Six spin-polarized electrons on Haldane's sphere at 2l = 10 with Coulomb repulsion in graphene's n = 1 level

N = 6 spin-polarized electrons share the 11 orbitals of one Landau level on a sphere, a finite shell with l = 5. That is one flux quantum below the value 2l = (5/2) N − 4 of Jain's ν = 2/5 state. With n_m the number of pairs of angular momentum 2l − m (m odd), and Haldane's pseudopotentials V_m as coefficients,
H = 0.6002 n₁ + 0.3784 n₃ + 0.3065 n₅ + 0.2761 n₇ + 0.2627 n₉.
These are the rounded values for 1/r (in units of e²/εℓ) in graphene's n = 1 level (equal parts of n = 0 and n = 1), with r the chord in magnetic lengths ℓ and radius √(9/2). There is no neutralizing background. Bound the ground-state energy E.

Bounds are rounded outwards (lower ones down, upper ones up), and the certificate's constant down. Gaps come from the printed numbers.

The 5 numbers n_m ≥ 0 sum to 15. Spread evenly over the pair states they give 6.320, the mean energy of all 462 states. The occupations 11000011110 of the L_z orbitals give E ≤ 5.979. An unrestricted determinant (70 ms) gives E ≤ 5.939. The best vector in 32 occupation states (10 ms) gives E ≤ 5.809. Gaps to the best upper bound are given as shares of the 0.511 gained below that mean.

Minimizing ⟨H⟩ over mean n_m, under conditions that every state obeys, bounds E from below. The rank-k density multipole has the square G_k = 6 + 2 Σ R_k(m) n_m ≥ 0, where the 6j symbol in R_k(m) = 11(−1)^m{5 5 10−m; 5 5 k} makes it a polynomial in x = (10 − m)(11 − m)/60 − 1: R₁ = x, R₂ = (60 x² + x − 20)/39. The five holes form h_m = n_m − (1/11) w_m ≥ 0 pairs in a channel of w_m states, so n₁ ≥ 19/11, n₃ ≥ 15/11, n₅ ≥ 1 and so on.
With G₁ alone, the minimum 5.344 has n₃ = 135/13 and n₅ = 60/13, where R₁ ≈ −0.067, −0.500 and G₁ = 0. Dually, with rounded multipliers, every V_m ≥ 0.3894 + 0.1659 R₁, and Σ R_k n_m ≥ −3, so E ≥ 15·0.3894 − 3·0.1659 ≥ 5.343.
With G₁ and G₂ alone, the minimum 5.592 has n₁ ≈ 1.16, n₃ = 185/17 and n₉ = 65/22, where R₂ ≈ −0.115, −0.508, 0.900 and G₁ = G₂ = 0. Dually, again with rounded multipliers, every V_m ≥ 0.4582 + 0.3108 R₁ + 0.1165 R₂, so E ≥ 15·0.4582 − 3·0.4273 ≥ 5.591.
With G₁, …, G₆ alone, the minimum 5.601 has n₁ ≈ 1.27, n₃ ≈ 10.47, n₅ ≈ 0.449 and n₉ ≈ 2.81, where R₆ ≈ −0.126, −0.368, 0.378, 0.300 and G₁ = G₂ = G₆ = 0.
With G₁, …, G₈ alone, the minimum 5.653 has n₁ ≈ 1.91, n₃ ≈ 8.07, n₅ ≈ 3.05, n₇ ≈ 0.0457 and n₉ = 169/88, where R₈ ≈ −0.008, −0.164, −0.423, 0.338, −0.200 and G₁ = G₂ = G₇ = G₈ = 0.
Each row gives the bound, and the multipole that its minimum violates most, both from unrounded n_m.
conditions | E ≥ | gap | worst multipole | time
G_k, k ≤ 1 | 5.344 | 91% | G₂ = −5.8 | <1 ms
G_k, k ≤ 2 | 5.592 | 42% | G₇ = −2.4 | <1 ms
G_k, k ≤ 3 | 5.592 | 42% | G₇ = −2.4 | <1 ms
G_k, k ≤ 4 | 5.592 | 42% | G₇ = −2.4 | <1 ms
G_k, k ≤ 5 | 5.592 | 42% | G₇ = −2.4 | <1 ms
G_k, k ≤ 6 | 5.601 | 41% | G₇ = −2.0 | <1 ms
G_k, k ≤ 8 | 5.653 | 31% | all ≥ 0 | <1 ms
all G_k, holes | 5.654 | 30% | all ≥ 0 | 1 ms
Onsager's choice, subtracting the potential's own multipole expansion, gives 5.567 (gap 47%).

A rounded certificate for the full linear program subtracts
0.1476 G₁ + 0.0478 G₂ + 0.0263 G₇ + 0.0004 h₇
from H, leaving the constant −1.32995 and pair energies ≥ 0.46548. So E ≥ 15·0.46548 − 1.32995 ≥ 5.652. The best trial state's excess of 0.157 over that sits, by unrounded values, in G₂ (39%), G₁ (38%) and G₇ (22%), with the other 1% in smaller terms. The unrounded certificate, which isn't printed, proves the stronger 5.654.

For cubic O, O†O + OO† has no three-body part, so it constrains the n_m too. Its positivity for O = a†a†a† (T1: 11 blocks up to 2×2, 30 ms) gives 5.718 (gap 18%). Adding O = a†a†a (T2: 15 blocks up to 5×5, 50 ms) gives 5.753 (gap 11%). In all, 5.753 ≤ E ≤ 5.809, with the lower bound from the run with T2, whose own certificate isn't printed.

The mean n_m at each optimum, and the structure factor from all the unrounded n_m (uncertified):
m | x | spread evenly | linear program | + T1, T2 | best trial
1 | 0.50 | 5.18 | 1.90 | 2.64 | 2.84
3 | −0.07 | 4.09 | 8.19 | 6.76 | 6.58
5 | −0.50 | 3.00 | 2.65 | 2.71 | 2.86
7 | −0.80 | 1.91 | 0.64 | 1.73 | 1.65
9 | −0.97 | 0.82 | 1.62 | 1.17 | 1.07
G_k/6 for k = 1, …, 10, linear program: 0, 0, 0.84, 1.90, 0.56, 0.33, 0, 0.14, 0.81, 0.42.
+ T1, T2: 0.00, 0.24, 0.81, 1.38, 0.71, 0.30, 0.20, 0.36, 0.58, 0.42.
Best trial: 0.07, 0.21, 0.83, 1.29, 0.68, 0.33, 0.22, 0.34, 0.56, 0.46.

Adding ⟨H⟩ ≤ 5.809 and extremizing each quantity proves that every ground state has 2.61 ≤ ⟨n₁⟩ ≤ 3.12, 5.53 ≤ ⟨n₃⟩ ≤ 7.04, 5.17 ≤ ⟨G₄⟩ ≤ 9.02 and G₁ ≤ 0.542. As L(L + 1) = 30 G₁, its angular momentum is L ≤ 3, out of a possible 15.